H in a magnetic field of 2.5 and in a tube of radius 3, m = −1, odd in z: bounding the mean radius from both sides by a moment bootstrap

An electron moves at distance r from a charge 1 fixed at the origin, and at distance ρ from the z axis. A magnetic field of strength 2.5 is parallel to z. In the symmetric gauge, and with spin left out, it adds 2.5²/8 times the squared distance from the axis, and 2.5/2 times the angular momentum about it. A hard wall confines it to ρ ≤ 3. E is the lowest level with angular momentum −1 about the z axis that is odd in z. In atomic units
  H = −∇²/2 + V, with V = −1/r − 5/4 + 25ρ²/32.
Take it as known from a trial state that E ≤ 0.99469. The trial state's other means are not bounds, however. The task is to bound the mean radius in the exact state, without a basis set.

The configurations are 0 ≤ ρ ≤ r with ρ ≤ 3. The lowest state is unique and has no nodes beyond those that its symmetry forces, so it is χ times a function of r and ρ, where χ = (x − iy)z. As ∇²χ = 0, ∇²(χf) = χΔf, where Δf = ∇²f + 2∇χ·∇f/χ. Then
  |∇r|² = 1, |∇ρ|² = 1, ∇r·∇ρ = ρ/r, Δr = 6/r, Δρ = 3/ρ.
The quantity to bound is the mean of O = r. In the trial state, which comes from a large variational calculation, this mean is about 2.98 (computed).

Let ψ be the lowest state, ⟨X⟩ the mean of X with weight |ψ|², and g = ∇ ln(ψ/χ). For any function f, ⟨f(H − E)⟩ = 0, which after integrating by parts reads
  ⟨f|g|²/2 + f(V − E) − Δf/4⟩ = 0.
For any vector field Y, integrating by parts gives
  ⟨Y·g + div Y/2⟩ = 0,
where div includes the weight |χ|², so that div(h∇v) = ∇h·∇v + hΔv. Here Y and ∇f must stay bounded near the charges, have no jumps, and grow at most like a power, so that no boundary term is left. The bootstrap keeps a few of these identities, forgets that they come from a wave function, and allows any probability distribution of the configuration and of g that satisfies them. The bound is the most extreme mean of any allowed distribution. An identity that this distribution already satisfies can't improve it alone. One that it violates may not either, if other distributions tie with it. To prove a bound, add the identities with multipliers, so that f and Y become sums. Completing the square in g gives
  ⟨f(V − E) − Δf/4 + div Y/2 − |Y|²/(2f)⟩ ≤ 0, provided that f ≥ 0.
As f ≥ 0, this stays true with E raised to 0.99469. Call the function in these brackets U. Then if O + U ≥ C everywhere, ⟨O⟩ ≥ C, and if O − U ≤ C everywhere, ⟨O⟩ ≤ C. “Proved” means that this was verified rigorously for all configurations by Bernstein subdivision. Proved bounds are rounded outwards. Limits are for ε → 0⁺, and a vanishing probability can still add to a mean that is large there. The distributions are rounded, so they meet even the kept identities only to within about 3% of their terms.

Each round scans a list of 16 simple identities for single additions, taking each f with its matching Y. It also looks for groups, by adding all the identities up to some degree and, if they gain, dropping the least useful in turn. It sets aside additions that gain too little, are numerically doubtful, or would bring more than 6 new identities or 14 in all. Of the rest it keeps the one with the largest estimate of ln(old gap/new gap)/(n + 1), even if another has a better bound. Here n is the number of identities added, and the gap is to the trial state's mean of O. Any other additions shown are picked afterwards, and only if their bounds are worse and don't nearly tie. The tests on the distributions also come afterwards, and play no part in the choice.

First the lower bound. Start with (1) and (2):
  (1) f = 1: ⟨|g|²⟩/2 − ⟨1/r⟩ − 5/4 + 25⟨ρ²⟩/32 − E = 0.
  (2) Y = ∇r: ⟨∇r·g⟩ + 3⟨1/r⟩ = 0.
With f = 0.2 and Y = 0.6∇r, ⟨O⟩ ≥ 1.18 is proved.

Round 1. Some of the candidate identities:
  (3) Y = ρ∇ρ: ⟨ρ∇ρ·g⟩ + 2 = 0.
  (4) f = r: ⟨r|g|²⟩/2 − 3⟨1/r⟩/2 − 1 − 5⟨r⟩/4 + 25⟨rρ²⟩/32 − E⟨r⟩ = 0.
  (5) Y = r∇r: ⟨r∇r·g⟩ + 7/2 = 0.
  (6) Y = rρ∇ρ: ⟨rρ∇ρ·g⟩ + 2⟨r⟩ + ⟨ρ²/r⟩/2 = 0.
  (7) Y = ρ²∇r: ⟨ρ²∇r·g⟩ + 4⟨ρ²/r⟩ = 0.
Adding identities to those kept so far would give (computed):
  (3), (4), (5) and (6): ⟨O⟩ ≥ 2.30
  (7): no gain (meaning under about 1% of what is left to gain)
  (3): ⟨O⟩ ≥ 1.64
Keep (3), (4), (5) and (6). Leaving one of them out would give, for example (computed):
  (3), (4) and (5) alone: ⟨O⟩ ≥ 1.73
  (3), (4) and (6) alone: ⟨O⟩ ≥ 1.68
With f = 4 + 2.4r and Y = (2.6 + 2.78r)∇r + (2.2ρ + 3rρ)∇ρ, ⟨O⟩ ≥ 2.28 is proved.
One more round was tried, but did not end in a better proved bound.

Now the upper bound. Start with (1) and (2).
No bound is found with these alone, so the search first adds (4), (5) and (6).
With f = 1.79 + 5.6r and Y = (3.6 + 2.18r)∇r + 7rρ∇ρ, ⟨O⟩ ≤ 3.27 is proved.
The allowed distribution with the largest ⟨O⟩ is about this one (computed), which no wave function has:
  probability 0.83 at r = 2.7, ρ = 0 (along the axis), with g = −0.561∇r
  probability 0.17 at r = 3.45, ρ = 3 (at the wall, at 60° to the axis), with g = −0.53∇r − 3.43∇ρ
  probability 0.43ε at r = 1/ε, ρ = 0 (far away, along the axis), with g = −0.389∇r

Round 1. Some of the candidate identities, tested on this distribution with E = 0.99469:
  (3) as above.
    Here the left side is −1.98 + 2.00 ≈ 0.02.
  (8) f = ρ²: ⟨ρ²|g|²⟩/2 − 2 − ⟨ρ²/r⟩ − 5⟨ρ²⟩/4 + 25⟨ρ⁴⟩/32 − E⟨ρ²⟩ = 0.
    Here the left side is 11.6 − 2.0 − 0.4 − 1.9 + 10.8 − 1.5 ≈ 16.6.
  (9) f = r²: ⟨r²|g|²⟩/2 − 7/2 − ⟨r⟩ − 5⟨r²⟩/4 + 25⟨r²ρ²⟩/32 − E⟨r²⟩ = 0.
    Here the left side tends to −∞.
  (10) Y = r²∇r: ⟨r²∇r·g⟩ + 4⟨r⟩ = 0.
    Here the left side tends to −∞.
  (11) Y = ρ³∇ρ: ⟨ρ³∇ρ·g⟩ + 3⟨ρ²⟩ = 0.
    Here the left side is −17.9 + 4.6 ≈ −13.3.
  (12) Y = r²ρ∇ρ: ⟨r²ρ∇ρ·g⟩ + 2⟨r²⟩ + ⟨ρ²⟩ = 0.
    Here the left side tends to +∞.
  (13) f = r³: ⟨r³|g|²⟩/2 − 6⟨r⟩ − ⟨r²⟩ − 5⟨r³⟩/4 + 25⟨r³ρ²⟩/32 − E⟨r³⟩ = 0.
    Here the left side tends to −∞.
  (14) Y = r³∇r: ⟨r³∇r·g⟩ + 9⟨r²⟩/2 = 0.
    Here the left side tends to −∞.
Adding identities to those kept so far would give (computed):
  (3), (8), (9), (10), (11) and (12): ⟨O⟩ ≤ 3.043
  (9) and (10): no gain
  (3): ⟨O⟩ ≤ 3.220
  (13) and (14): no gain
Keep (3), (8), (9), (10), (11) and (12). Leaving one of them out would give, for example (computed):
  (3), (8), (9), (10) and (11) alone: ⟨O⟩ ≤ 3.184
  (3), (8), (9), (10) and (12) alone: ⟨O⟩ ≤ 3.134
With f = 1.095 − 0.307r + 1.28r² − 1.041ρ² and Y = (0.25 − 0.84r + 0.913r²)∇r + (2.3ρ − 1.3rρ + 1.6r²ρ − 1.3ρ³)∇ρ, ⟨O⟩ ≤ 3.047 is proved.
The allowed distribution with the largest ⟨O⟩ is about this one (computed), which no wave function has:
  probability 0.484 at r = 3.37, ρ = 1.38 (at 24° to the axis), with g = −0.617∇r − 1.49∇ρ
  probability 0.19 at r = 2, ρ = 0.7 (at 20° to the axis), with g = −0.436∇r − 0.751∇ρ
  probability 0.14 at r = 3.15, ρ = 1.28 (at 24° to the axis), with g = −0.599∇r − 1.38∇ρ
  probability 0.12 at r = 1.16, ρ = 1.16 (perpendicular to the axis), with g = −0.475∇r − 1.31∇ρ
  probability 0.051 at r = 7, ρ = 0 (along the axis), with g = −0.634∇r
  probability 0.015 at r = 5.8, ρ = 3 (at the wall, at 31° to the axis), with g = −0.79∇r − 3.35∇ρ
  probability 0.067ε² at r = 1/ε + 3, ρ = 3 (far away, at the wall, along the axis), with g = −0.71∇r − 3.75∇ρ

Round 2. Some of the candidate identities, tested on this distribution with E = 0.99469:
  (7) as above.
    Here the left side is −2.09 + 2.22 ≈ 0.13.
  (13) as above.
    Here the left side tends to +∞.
  (14) as above.
    Here the left side tends to −∞.
  (15) Y = rρ²∇r: ⟨rρ²∇r·g⟩ + 9⟨ρ²⟩/2 = 0.
    Here the left side is −7.09 + 6.93 ≈ −0.16.
Adding identities to those kept so far would give (computed):
  (7): ⟨O⟩ ≤ 3.043
  (13) and (14): no gain
  (15): ⟨O⟩ ≤ 3.028
Keep (15). With f = 1.0103 − 0.495r + 1.36r² − 0.9927ρ² and Y = (0.138 − 0.67r + 0.97r² − 0.15rρ²)∇r + (1.9ρ − 1.5rρ + 1.7r²ρ − 1.1ρ³)∇ρ, ⟨O⟩ ≤ 3.03 is proved.
One more round was tried, but did not end in a better proved bound.

Together, 2.28 ≤ ⟨O⟩ ≤ 3.03.